Three bosons in a triple well, in one dimension

Three bosons (ħ = m = 1) move in the continuum on the whole line, in the potential v(x) = −6.5 exp(−(x + 2)²) − 6.5 exp(−x²) − 6 exp(−(x − 2)²). They have the softened dipolar repulsion w(r) = 0.5/(r² + 1)^(3/2). E is the lowest level, and E′ the second level.

Bounds, including those on v, orbital energies and Onsager's cost, are rounded outwards (lower ones down, upper ones up). Tabulated gaps and the percentage recovered come from the printed numbers.

Cutting the line at ±5 with Neumann conditions can only lower E, and v ≥ −0.001 outside. With one, two or three particles out there, their repulsion dropped and the rest bounded as below, the energy is at least −11.098 − 0.001 = −11.099, −5.657 − 2 × 0.001 = −5.659 or −3 × 0.001 = −0.003. So a lower bound for |x| < 5 holds on the whole line, up to −11.099.

Inside the cuts, orbitals 1 to 4 have energies of at least −5.657, −5.176, −4.736, −3.395. Dropping w gives E ≥ −3 × 5.657 = −16.971.

Onsager: w is positive definite, so the three particles with countercharges 0.8, 1.4 and 0.3 at −2, 0 and 2 have energy ≥ 0, self-terms included. In place of their repulsion, v gains 0.8w(|x + 2|) + 1.4w(|x|) + 0.3w(|x − 2|), at a cost of ½(3 + 0.8² + 1.4² + 0.3²)w(0) + 1.54w(2) + 0.24w(4) ≤ 1.494. The new levels inside the cuts give E ≥ −3 × 5.133 − 1.494 = −16.893, recovering 12% of w's effect (about 0.626).

A preliminary trial state gives E ≤ −16.34. Bazley's inequality w ≥ P[P(w + c)⁻¹P]⁻¹P − c holds for any projection P and shift c > 0. If P keeps the orbital products with energy under the cutoff −16.34 + 3c, all others stay at or above −16.34, and a finite matrix gives the bound. Projected singly, the pairs in the orbitals (1,1,1), even or odd under exchange, would trade means for harmonic means:
pair | number | ⟨w⟩ | 1/⟨1/(w + 0.2)⟩ − 0.2
(1,1) even | 3 | 0.239 | 0.176
First order is about −16.971 + 3 × 0.239 ≈ −16.254. The cutoff −15.74 keeps four states and gives −16.404. The best trial state's main configurations in the first eight orbitals have these uncertified weights.
orbitals | energy | in that matrix's lowest state | in the best trial state
(1,1,1) | −3 × 5.657 = −16.971 | 0.9214 | 0.9045
(1,1,3) | −2 × 5.657 − 4.736 = −16.050 | 0.0362 | 0.0475
(1,2,2) | −5.657 − 2 × 5.176 = −16.009 | 0.0197 | 0.0257
(1,1,2) | −2 × 5.657 − 5.176 = −16.490 | 0.0227 | 0.0201
(1,1,4) | −2 × 5.657 − 3.395 = −14.709 | left out | 0.0007
(1,3,3) | −5.657 − 2 × 4.736 = −15.129 | left out | 0.0005
(1,4,4) | −5.657 − 2 × 3.395 = −12.447 | left out | 0.0002
all others | – | under 0.0005 | 0.0008

Rayleigh–Ritz with walls at ±5 gives upper bounds, and gaps are relative to w's effect, 0.626.
c | cutoff | Neumann states | lower | upper | gap | time
0.2 | −15.74 | 4 | −16.404 | −16.339 | 10% | 60 ms
0.7 | −14.24 | 10 | −16.361 | −16.342 | 3.0% | 60 ms
1.5 | −11.84 | 26 | −16.3477 | −16.3444 | 0.53% | 90 ms
3 | −7.34 | 102 | −16.34557 | −16.34510 | 0.075% | 0.12 s
5 | −1.34 | 306 | −16.345270 | −16.345205 | 0.010% | 0.20 s
10 | 13.66 | 1164 | −16.3452253 | −16.3452213 | 0.00064% | 1.3 s
At the fixed cutoff −1.34, c = 0.25 gives −16.345936, c = 2.5 gives −16.345327, c = 5 gives −16.345270 and c = 5.5 gives only the omitted states' −1.34 − 3 × 5.5 = −17.84. Altogether −16.3452253 ≤ E ≤ −16.3452213. Even without w, the enclosures of the orbital energies would leave a gap of 1.5×10⁻⁶.

The same method encloses the other states.
state | bound without w (inside the cuts) | main orbitals and weight | lower | upper | minus E
second level | −16.490 | (1,1,2), 84% | −15.8550293 | −15.8550239 | [0.4901920, 0.4902014]
third level | −16.050 | (1,1,3), 45% | −15.5329144 | −15.5329079 | [0.8123069, 0.8123174]

Other repulsions give:
w | E | E′ − E
0.05/(r² + 1)^(3/2) | [−16.89926, −16.89925] | [0.48078, 0.48080]
0.125/(r² + 1)^(3/2) | [−16.79673, −16.79671] | [0.48174, 0.48178]
0.25/(r² + 1)^(3/2) | [−16.63538, −16.63536] | [0.48538, 0.48542]
0.75/(r² + 1)^(3/2) | [−16.09284, −16.09281] | [0.48740, 0.48747]